How low can the energy of C₆H₅Br go?

76 nonrelativistic electrons move in the continuum among 12 fixed point nuclei: one of charge 35, six of charge 6 and five of charge 1. All Coulomb terms are included. E is the infimum of the ground-state energy, in hartrees, over all positions of the nuclei at which balls around them don't overlap, of radius 1.4 bohr for Br, 1 bohr for C and 0.6 bohr for H. Bound it by hand.

Final and intermediate bounds are rounded outwards (lower ones down, upper ones up) unless marked ≈, with the constant K rounded down. Gaps come from the printed bounds.

1. The united atom. Drop every repulsion, and give a nucleus of charge Z the share Z/76 of the kinetic energy. The Hamiltonian becomes an average of bare atoms of charge 76, whose shells fill as 2, 8, 18, 32, 16:
E ≥ −2888·(2 + 8/4 + 18/9 + 32/16 + 16/25) ≥ −24953.

2. The nearest nucleus. The potential is linear in each nuclear charge, so at worst each is 0 or 35. By Baxter's inequality the whole potential energy is at least −Σ 71/dᵢ, where dᵢ is electron i's distance from the nearest nucleus. The kinetic energy at density ρ is at least K∫ρ^(5/3) (Lieb–Thirring), with K = 2.23 (Frank, Hundertmark, Jex and Nam), and Kρ^(5/3) − Wρ ≥ −cW₊^(5/2) with c = 0.4(0.6/K)^(3/2). Here c ≤ 0.0559. For W = 71/d − 71/0.1, ∫W₊^(5/2) ≤ 12·(5π²/4)·71^(5/2)·√0.1 ≤ 1989000, so
E ≥ −0.0559·1989000 − 76·71/0.1 ≥ −165146.

3. Neutral balls. By Lieb and Oxford, Σ 1/rᵢⱼ averages at least the Hartree energy D less 1.68∫ρ^(4/3). Since 1.68ρ^(4/3) ≤ 0.15ρ^(5/3) + 0.84²ρ/0.15, that costs 0.84²·76/0.15 ≤ 357.6 and leaves K = 2.08, with c ≤ 0.0620. Replace D by its tangent at a set of spherical clouds, each of which screens one nucleus to W = Z(1 − r/R)²/r within a radius R that fits in its ball. By Newton's theorem the clouds' mutual energy cancels the nuclear repulsion. Each cloud's own energy is 2Z²/(3R), and ∫W^(5/2) = (2048π/693)Z^(5/2)√R.
Br, with R = 0.54: 2·35²/(3·0.54) + 0.0620·(2048π/693)·35^(5/2)·√0.54 ≤ 4578
C, with R = 0.96: 2·6²/(3·0.96) + 0.0620·(2048π/693)·6^(5/2)·√0.96 ≤ 74.74
H, with R = 0.6: 2·1²/(3·0.6) + 0.0620·(2048π/693)·1^(5/2)·√0.6 ≤ 1.557
So E ≥ −4578 − 6·74.74 − 5·1.557 − 357.6 ≥ −5392.

4. Separate atoms as the trial state. For this bound, take the fillings 1s² 2p⁶ 2s² 3d¹⁰ 3s² 3p⁶ 4f⁷ and 1s² 2p⁴, which needn't be the atom's own. Average over determinants and drop exchange. By Newton's theorem each pair repels by at most ⟨1/r⟩ of its later member, so each subshell sees a point charge Z* and can be hydrogenic. Within a nodeless one there is a further factor 1 − C(4n, 2n)/16ⁿ, at most 5/8 for 1s, 0.73 for 2p, 0.78 for 3d and 0.81 for 4f. Some combination of hydrogenic 2p and 3p is orthogonal to the 2p already chosen, and serves as 3p with energy at most −Z*²/18; likewise for 2s and 3s.
Br 1s²: Z* = 35 − 5/16 = 34.6875, energy −2·34.6875²/2 ≤ −1203
Br 2p⁶: Z* = 35 − 2 − 2.5·0.73 = 31.175, energy −6·31.175²/8 ≤ −728
Br 2s²: Z* = 35 − 8 − 0.5 = 26.5, energy −2·26.5²/8 ≤ −175
Br 3d¹⁰: Z* = 35 − 10 − 4.5·0.78 = 21.49, energy −10·21.49²/18 ≤ −256
Br 3s²: Z* = 35 − 20 − 0.5 = 14.5, energy −2·14.5²/18 ≤ −23
Br 3p⁶: Z* = 35 − 22 − 2.5 = 10.5, energy −6·10.5²/18 ≤ −36
Br 4f⁷: Z* = 35 − 28 − 3·0.81 = 4.57, energy −7·4.57²/32 ≤ −4.5
C 1s²: Z* = 6 − 5/16 = 5.6875, energy −2·5.6875²/2 ≤ −32.34
C 2p⁴: Z* = 6 − 2 − 1.5·0.73 = 2.905, energy −4·2.905²/8 ≤ −4.21
A hydrogen atom has −1/2.
Adding the atoms, E ≤ −2425.5 − 6·36.55 − 5·1/2 ≤ −2647.

Result: −5392 ≤ E ≤ −2647. Relative to the trial state's total binding, 2647, the gaps are 843% (united atom), 6139% (Baxter and Lieb–Thirring) and 104% (neutral balls). Step 1 isn't extensive: for 4 copies of C₆H₅Br the united atom gives −46208·(2 + 8/4 + 18/9 + 32/16 + 50/25 + 72/36 + 98/49 + 24/64) ≈ −664200, below step 2's −660584.